Conditions for an energy difference from 2-RDM bounds: 5 electrons in 5 orbitals of the radical cation of nitrosyl chloride

ClNO⁺, the radical cation of nitrosyl chloride (SMILES O=NCl). It lies in the xy plane. Bond lengths in Å: O–N 1.14; N–Cl 1.60. We keep 5 electrons in 5 localized ROHF/cc-pVDZ orbitals of the doublet, and freeze the other 26. Filled in the mean field: 1 = π(O–N), 2 = πz(O–N). Half filled: 3 = σ*(O–N–Cl). Empty: 4 = πz*(O–N), 5 = outer π(O–N). Outer orbitals lie beyond the valence shells.

H = Σ h_pq E_pq + ½ Σ (pq|rs)(E_pq E_rs − δ_qr E_ps), where E_pq = a_p†a_q + b_p†b_q, and a and b annihilate up and down electrons. Our bounds are for this finite model, defined by these rounded integrals, with h_pq = h_qp, (pq|rs) = (qp|rs) = (rs|pq) and all others zero. All energies are in millihartree.
h11 = −3247, h22 = −3236, h33 = −2672, h44 = −2727, h55 = −1513, h13 = −148, h15 = 354, h24 = −132, h35 = 64
(11|11) = 621, (11|22) = 571, (11|33) = 534, (11|44) = 535, (11|55) = 510, (22|22) = 621, (22|33) = 494, (22|44) = 572, (22|55) = 475, (33|33) = 534, (33|44) = 507, (33|55) = 460, (44|44) = 584, (44|55) = 454, (55|55) = 456
(12|12) = 25, (13|13) = 166, (14|14) = 19, (15|15) = 78, (23|23) = 17, (24|24) = 179, (25|25) = 10, (34|34) = 27, (35|35) = 73, (45|45) = 8
(11|13) = 62, (11|15) = −108, (11|24) = 47, (11|35) = −21, (22|13) = 57, (22|15) = −96, (22|24) = 57, (22|35) = −23, (33|13) = −25, (33|15) = −102, (33|24) = −19, (33|35) = 23, (44|13) = −8, (44|15) = −98, (44|24) = −21, (44|35) = 12, (55|13) = 35, (55|15) = −74, (55|24) = 29, (55|35) = −9
(12|14) = 3, (12|23) = 4, (12|25) = −3, (12|34) = 20, (12|45) = −3, (13|15) = −22, (13|24) = 137, (13|35) = −90, (14|23) = 17, (14|25) = −3, (14|34) = −6, (14|45) = −8, (15|24) = −23, (15|35) = 15, (23|25) = −2, (23|34) = −5, (23|45) = −7, (24|35) = −76, (25|34) = −4, (25|45) = 1, (34|45) = 1

Let Δ be the energy of the lowest triplet with 6 electrons less that of the lowest doublet with 5, which is the energy of attaching an electron within these orbitals. The difference of two lower bounds only estimates Δ. A rigorous window takes each lower bound against the other state's upper bound, so its width is the sum of the two gaps. Which conditions narrow it? The variational 2-RDM (two-electron reduced density matrix) lower bound, or bootstrap, is a semidefinite program. Its unknowns are the one- and two-body moments (expectation values), and it minimizes ⟨H⟩ under conditions that the true state meets. The moments that it finds, the minimizer, need not be those of any state. They can be taken real, and averaged over spin rotations and the changes of orbitals' signs that leave H unchanged. For an open shell, averaging over rotations makes the program smaller but the bound weaker. We start with the sum rules ⟨N⟩ = 5, ⟨E_pq N⟩ = 5⟨E_pq⟩ and ⟨S²⟩ = ¾ for the doublet, or ⟨N⟩ = 6, ⟨E_pq N⟩ = 6⟨E_pq⟩ and ⟨S²⟩ = 2 for the triplet, and with ⟨O†O⟩ ≥ 0 for every O that removes two electrons (the P condition), adds two (Q) or moves one (G). At each step we try further conditions, going on to larger ones, up to a limit, if none gains much. We shortlist them by their results, and from that list keep for both states the cheapest that narrows the window at least two thirds as much as the best. Where a cost differs between the states we give the larger.

For orbital 1, say, n1 = E11, m1 = 2 − n1, q1 = n1 − 1, S1 is its spin, and z1, s1 and d1 project on zero, single and double occupation. Numbers are computed in floating point unless they are called proved. Proved bounds are rounded outwards. Unproved energies and gains can be off by 1 in their last digit, as we round them so that they add up. Working uses the printed numbers, an expectation value given without working uses the unrounded moments, and a 0 may be a small number rounded.

The upper bounds come from trial states. Their main configurations are given as the number of electrons in each orbital, with their weights rounded down.
With 5 electrons, the lowest doublet eigenvector is at −10361.117, with 22100 94.1%, 20120 2.6%, 11210 2.2%, 12101 0.29%, 21110 0.20%, 21011 0.13%.
With 6 electrons, the lowest triplet eigenvector is at −10563.557, with 22110 96.3%, 11220 1.6%, 12111 1.3%, 21120 0.24%, 21021 0.14%, 12210 0.08%.
They put Δ at −202.440.

Step 1. P, Q and G leave gaps of 7.695 and 2.192. So the difference of the two lower bounds has an error of +5.503, and the window on Δ has width 9.887.

We look at the doublet. We show a few of the moments, rounded, in units of 10⁻⁴. We mostly pick ones that differ a lot from the trial state's, or that a test below depends on.
moment | meaning | trial state | minimizer
d5 | outer π(O–N) doubly occupied | 8 | 41
m1n5 | holes in π(O–N) times electrons in outer π(O–N) | 70 | 171
S1·S2 | spin correlation of π(O–N) and πz(O–N) | −54 | −138
S1·S3 | spin correlation of π(O–N) and σ*(O–N–Cl) | −16 | −43
S2·S3 | spin correlation of πz(O–N) and σ*(O–N–Cl) | −14 | 100
S3·S5 | spin correlation of σ*(O–N–Cl) and outer π(O–N) | −17 | −42
E41E32 | electrons from π(O–N) to πz*(O–N) and from πz(O–N) to σ*(O–N–Cl) | 538 | 134
Against the trial state, the minimizer changes the terms of H that move no electrons by +10.49. Among the others, it saves most on moving two electrons from π(O–N) and πz(O–N) to σ*(O–N–Cl) and πz*(O–N) (−6.08), then a pair from π(O–N) to outer π(O–N) (−3.85), then a pair from πz(O–N) to πz*(O–N) (−3.82).

To find the numbered tests, we scan thousands of simple inequalities at the minimizer, and pick a few that it breaks, favouring short ones with a large estimated gain. For contrast, we sometimes add one that it meets.

(1) An odd number of electrons in π(O–N), σ*(O–N–Cl) and outer π(O–N) leaves a net spin. With Y = m1 − q3 − n5 and T = S1 + S3 + S5, Y + 2Tz is odd, so its square is at least 1, and averaging over rotations gives 3Y² + 4T² ≥ 3.
⟨Y²⟩ = ⟨1 + m1 + n5 + 2 z1 − s3 + 2 d5 − 2 m1q3 − 2 m1n5 + 2 q3n5⟩ = 10000 + 341 + 87 + 2(69) − 9744 + 2(41) − 2(261) − 2(171) + 2(−14) = 12
⟨T²⟩ = ⟨¾ s1 + ¾ s3 + ¾ s5 + 2 S1·S3 + 2 S1·S5 + 2 S3·S5⟩ = ¾(203) + ¾(9744) + ¾(5) + 2(−43) + 2(−2) + 2(−42) = 7290
⟨3Y² + 4T² − 3⟩ = 3(12) + 4(7290) − 30000 = −804, which is impossible. The trial state gives 94.

(2) Let T = S1 + S2 + S5, the spin of π(O–N), πz(O–N) and outer π(O–N), and X = s2 − s1 − s5. If just 2 is singly occupied, X = 1 and a spin is left over, so T² ≥ ¾. Otherwise X ≤ 0. So T² ≥ ¾X.
⟨T² − ¾X⟩ = ⟨(3/2) s1 + (3/2) s5 + 2 S1·S2 + 2 S1·S5 + 2 S2·S5⟩ = (3/2)(203) + (3/2)(5) + 2(−138) + 2(−2) + 2(2) = 36, so it holds. The trial state gives 389.

(3) The spin of σ*(O–N–Cl) can couple to outer π(O–N) only while that holds one electron, and S3·S5 is −¾ in a singlet and ¼ in a triplet. So S3·S5 ≥ −¾ s5.
⟨¾ s5 + S3·S5⟩ = ¾(5) + (−42) ≈ −38, which is impossible. The trial state gives 21.6.

We look at the triplet.
moment | meaning | trial state | minimizer
d5 | outer π(O–N) doubly occupied | 8 | 38
q3 | excess electrons in σ*(O–N–Cl) | 163 | 214
q4 | excess electrons in πz*(O–N) | 213 | 180
s4 | πz*(O–N) singly occupied | 9786 | 9817
E51² | a pair from π(O–N) to outer π(O–N) | −528 | −891
Against the trial state, the minimizer changes the terms of H that move no electrons by +2.62. Among the others, it saves most on moving a pair from π(O–N) to outer π(O–N) (−2.83), then two electrons from πz(O–N) and σ*(O–N–Cl) to πz*(O–N) and outer π(O–N) (−0.87).

(4) An orbital that is empty or doubly occupied acts as a spin ½ (Anderson's pseudospin), which adding a pair flips. W = ¼[(n3 − 1)(n4 − 1) − (E34² + E43²)] is a product of the pseudospins of σ*(O–N–Cl) and πz*(O–N). It is ¼ or −¾ if neither is singly occupied, and otherwise 0. So W ≤ ¼(1 − s4).
⟨¼(1 − s4) − W⟩ = ⟨¼ − ¼ s4 − ¼ q3q4 + ½ E43²⟩ = 2500 − ¼(9817) − ¼(156) + ½(−9) = 2.25, so it holds. The trial state gives 12.6.

(5) X = m2 − q4, or 3 less the electrons in πz(O–N) and πz*(O–N), takes integer values, so X² ≥ X.
⟨X⟩ = ⟨m2 − q4⟩ = 249 − 180 = 69
⟨X²⟩ = ⟨1 + m2 + 2 z2 − s4 − 2 m2q4⟩ = 10000 + 249 + 2(2) − 9817 − 2(214) = 8
⟨½X(X − 1)⟩ = ½(8) − ½(69) = −30.5, which is impossible. The trial state gives 0.6.

Erdahl's T1 condition is ⟨O†O + OO†⟩ ≥ 0 for any sum O of products of three annihilators. The three-body terms cancel. T2 is like T1, but for products of a creator followed by two annihilators. T2′ extends T2 by letting each of its two squares add its own single annihilators, on any of the same orbitals, to O. Braces limit O to some orbitals. Three sets in braces give the orbitals for each of O's three factors. Doublet or quartet limits O to that spin. We can ask that a few orbitals have a positive reduced density matrix, with only the electron numbers and spins that the other orbitals can complete. Its higher moments are new unknowns, shared with any other condition on those orbitals.
A condition's cost is its number of Lagrange multipliers: one for an equation or inequality, and r(r + 1)/2 for each spin block with r rows, which makes 1000 for P, Q and G. Its gain is the rise in the bound when we add it and solve again.
To search for good orbitals for a type of condition, we estimate the gains of many choices for one state, solve with up to three of the most promising, and list the best for that state. Other candidates may just take the orbitals of a numbered test. In all we solve with 27 conditions, and list 14. From a long list like this one we also drop some at random, but never the best of all for that state.
condition | cost | doublet's gain | triplet's gain | error | width
(1) alone | 1 | 0.776 | 0.372 | +5.099 | 8.739
(5) alone | 1 | 0.326 | 0.360 | +5.537 | 9.201
(1) for every choice of orbitals | 10 | 0.778 | 0.372 | +5.097 | 8.737
quartet T1 on {1,2,3,5} | 10 | 0.776 | 0.372 | +5.099 | 8.739
(5) for every choice of orbitals | 10 | 0.326 | 0.360 | +5.537 | 9.201
density matrix of {3,5} | 15 | 0.439 | 0.000 | +5.064 | 9.448
density matrix of {3,4} | 15 | 0.001 | 0.000 | +5.502 | 9.886
(3) for every choice of orbitals | 20 | 0.426 | 0.000 | +5.077 | 9.461
doublet T2 on {1,3}†{4}{2,4} | 21 | 0.749 | 0.034 | +4.788 | 9.104
doublet T2 on {1,3}†{2,4}{2,4} | 36 | 0.808 | 0.141 | +4.836 | 8.938
quartet T1 | 55 | 1.862 | 0.377 | +4.018 | 7.648
T2′ on {1,5}†{3}{1,5} | 115 | 0.819 | 0.089 | +4.773 | 8.979
T1 on {1,2,3,4} | 220 | 2.334 | 0.000 | +3.169 | 7.553
T2′ on {3,5}†{2,4}{2,4,5} | 321 | 1.090 | 0.025 | +4.438 | 8.772
We keep quartet T1, and the gaps become 5.833 and 1.815.

Step 2. The doublet has the larger gap.
moment | meaning | trial state | minimizer
d4 | πz*(O–N) doubly occupied | 290 | 395
d5 | outer π(O–N) doubly occupied | 8 | 21
S1·S2 | spin correlation of π(O–N) and πz(O–N) | −54 | −132
S2·S3 | spin correlation of πz(O–N) and σ*(O–N–Cl) | −14 | 48
E41E32 | electrons from π(O–N) to πz*(O–N) and from πz(O–N) to σ*(O–N–Cl) | 538 | 102

The negative eigenvalues of the whole T1 matrix, over spin orbitals, add up to −658 in those units, with most weight on products of the orbitals 234 (29%), 244 (12%), 233 (9%) and 334 (6%). Those of T2 add up to −2785, led by 4†24 (11%), 3†24 (7%), 1†24 (6%) and 4†34 (6%).

(6) The spin of outer π(O–N) can't pair fully with σ*(O–N–Cl) and πz*(O–N) at once. They have spin j ≤ 1, and its product with a spin ½ is at least −(j + 1)/2. So S5·(S3 + S4) ≥ −s5.
⟨s5 + S3·S5 + S4·S5⟩ = 29 + (−33) + (−11) = −15, which is impossible. The trial state gives 32.

(7) W = 3 S2·S4 − 5 S1·S4 vanishes unless πz*(O–N) has an unpaired electron. If only orbital 2 has one too, W ≥ −9/4, and if only 1 has, W ≥ −5/4. If both have, W is −½ in the quartet and −3 or 4 in the doublets. So W ≥ −3 s4.
⟨3 s4 + 3 S2·S4 − 5 S1·S4⟩ = 3(205) + 3(−156) − 5(71) = −208, which is impossible. The trial state gives 67.

We solve with 22 conditions, and list 11.
condition | cost | doublet's gain | triplet's gain | error | width
T1 on {2}{1,3}{2,4} | 24 | 0.358 | 0.000 | +3.660 | 7.290
(6) for every choice of orbitals | 30 | 0.062 | 0.000 | +3.956 | 7.586
(7) for every choice of orbitals | 60 | 0.075 | 0.000 | +3.943 | 7.573
density matrix of {1,2,4} | 103 | 0.652 | 0.205 | +3.571 | 6.791
density matrix of {3,4,5} | 103 | 0.201 | 0.002 | +3.819 | 7.445
T2′ on {4}†{1,5}{3,5} | 126 | 0.000 | 0.002 | +4.020 | 7.646
T1 on {1,2,3,4} | 220 | 1.045 | 0.000 | +2.973 | 6.603
T1 on {1,3}{2,4}{1,2,3,5} | 289 | 1.196 | 0.395 | +3.217 | 6.057
quartet T2 on {1,3,4,5}†{1,4,5}{2,4,5} | 300 | 0.760 | 0.000 | +3.258 | 6.888
T2 on {1,2,4}†{2,4}{1,2,3} | 681 | 1.207 | 0.000 | +2.811 | 6.441
all of T1 | 875 | 2.585 | 0.923 | +2.356 | 4.140
We keep all of T1, and the gaps become 3.248 and 0.892.

Step 3. The doublet has the larger gap.
moment | meaning | trial state | minimizer
m1 | holes in π(O–N) | 296 | 360
n4 | electrons in πz*(O–N) | 838 | 947
m1n4 | holes in π(O–N) times electrons in πz*(O–N) | 275 | 369
E42² | a pair from πz(O–N) to πz*(O–N) | −3210 | −3330
E31E42 | electrons from π(O–N) to σ*(O–N–Cl) and from πz(O–N) to πz*(O–N) | −1982 | −2146

We solve with 9 conditions, and list 5.
condition | cost | doublet's gain | triplet's gain | error | width
density matrices of {1,2,3}, {1,2,4}, {1,2,5} and {1,3,5} | 412 | 0.650 | 0.119 | +1.825 | 3.371
doublet T2 on {1,3,5}†{2,4}{1,3,5} | 666 | 0.155 | 0.158 | +2.359 | 3.827
T2′ on {3,5}†{2,4}{1,3,5} | 673 | 0.237 | 0.032 | +2.151 | 3.871
density matrix of {1,3,4,5} | 750 | 0.926 | 0.413 | +1.843 | 2.801
quartet T2 on {1,3,4,5}†{1,3,4,5}{2,3,4,5} | 820 | 0.509 | 0.000 | +1.847 | 3.631
We keep the density matrix of {1,3,4,5}, and the gaps become 2.322 and 0.479.

Step 4. The doublet has the larger gap.
moment | meaning | trial state | minimizer
m1 | holes in π(O–N) | 296 | 337
m2 | holes in πz(O–N) | 823 | 877
n4 | electrons in πz*(O–N) | 838 | 914
E42² | a pair from πz(O–N) to πz*(O–N) | −3210 | −3315
E31E42 | electrons from π(O–N) to σ*(O–N–Cl) and from πz(O–N) to πz*(O–N) | −1982 | −2152

We solve with 10 conditions, and list 6.
condition | cost | doublet's gain | triplet's gain | error | width
T2′ on {1,2,3}†{2,3,4}{2,3,4} | 675 | 0.079 | 0.000 | +1.764 | 2.722
density matrix of {1,2,3,4} | 750 | 1.017 | 0.194 | +1.020 | 1.590
doublet T2 on {1,2,3,4,5}†{2,4}{1,2,3,4} | 1830 | 0.278 | 0.024 | +1.589 | 2.499
T2 on {1,2,3,4,5}†{2,4}{1,2,3,4} | 2155 | 0.278 | 0.024 | +1.589 | 2.499
T2 on {1,2,3,4}†{1,2,3,4}{1,2,3,4,5} | 5476 | 0.348 | 0.196 | +1.691 | 2.257
doublet T2 on {1,2,3,4,5}†{1,2,4}{1,2,3,4,5} | 5565 | 0.802 | 0.150 | +1.191 | 1.849
We keep the density matrix of {1,2,3,4}, and the gaps become 1.305 and 0.285.

Step 5. The doublet has the larger gap.
moment | meaning | trial state | minimizer
m1 | holes in π(O–N) | 296 | 321
n4 | electrons in πz*(O–N) | 838 | 875
S1·S2 | spin correlation of π(O–N) and πz(O–N) | −54 | −70
E41E32 | electrons from π(O–N) to πz*(O–N) and from πz(O–N) to σ*(O–N–Cl) | 538 | 448
E42E13 | electrons from πz(O–N) to πz*(O–N) and from σ*(O–N–Cl) to π(O–N) | 376 | 344

We solve with 5 conditions, and list 4.
condition | cost | doublet's gain | triplet's gain | error | width
density matrices of {1,2,5}, {2,3,5} and {2,4,5} | 309 | 0.002 | 0.010 | +1.028 | 1.578
T2 on {1,2,3,4,5}†{2,3,4}{2,4,5} | 2950 | 0.004 | 0.000 | +1.016 | 1.586
T2′ on {1,2,3,4,5}†{2,3,4,5}{2,3,4,5} | 4560 | 0.141 | 0.028 | +0.907 | 1.421
all of T2 | 9150 | 0.286 | 0.163 | +0.897 | 1.141
We keep all of T2, and the gaps become 1.019 and 0.122.

For comparison, P, Q and G would leave 3.248 and 0.892 with all of T1 at a cost of 875, or 0.709 and 0.118 with all of T2′ at a cost of 10455.

For the member of the multiplet with Sz = S, which S₊ annihilates, instead of the average over rotations, P, Q and G alone would cost 2795 and leave an energy gap of 2.707 for the doublet and 0.204 for the triplet.

For the conditions that we kept, the Lagrange multipliers write H as a constant plus terms with nonnegative expectation values (a sum-of-squares certificate, too long to print). Rounding them and the trial states, checking in exact arithmetic and rounding the result outwards proves −10362.137 ≤ E(doublet) ≤ −10361.117 and −10563.680 ≤ E(triplet) ≤ −10563.557.
So −202.563 ≤ Δ ≤ −201.420.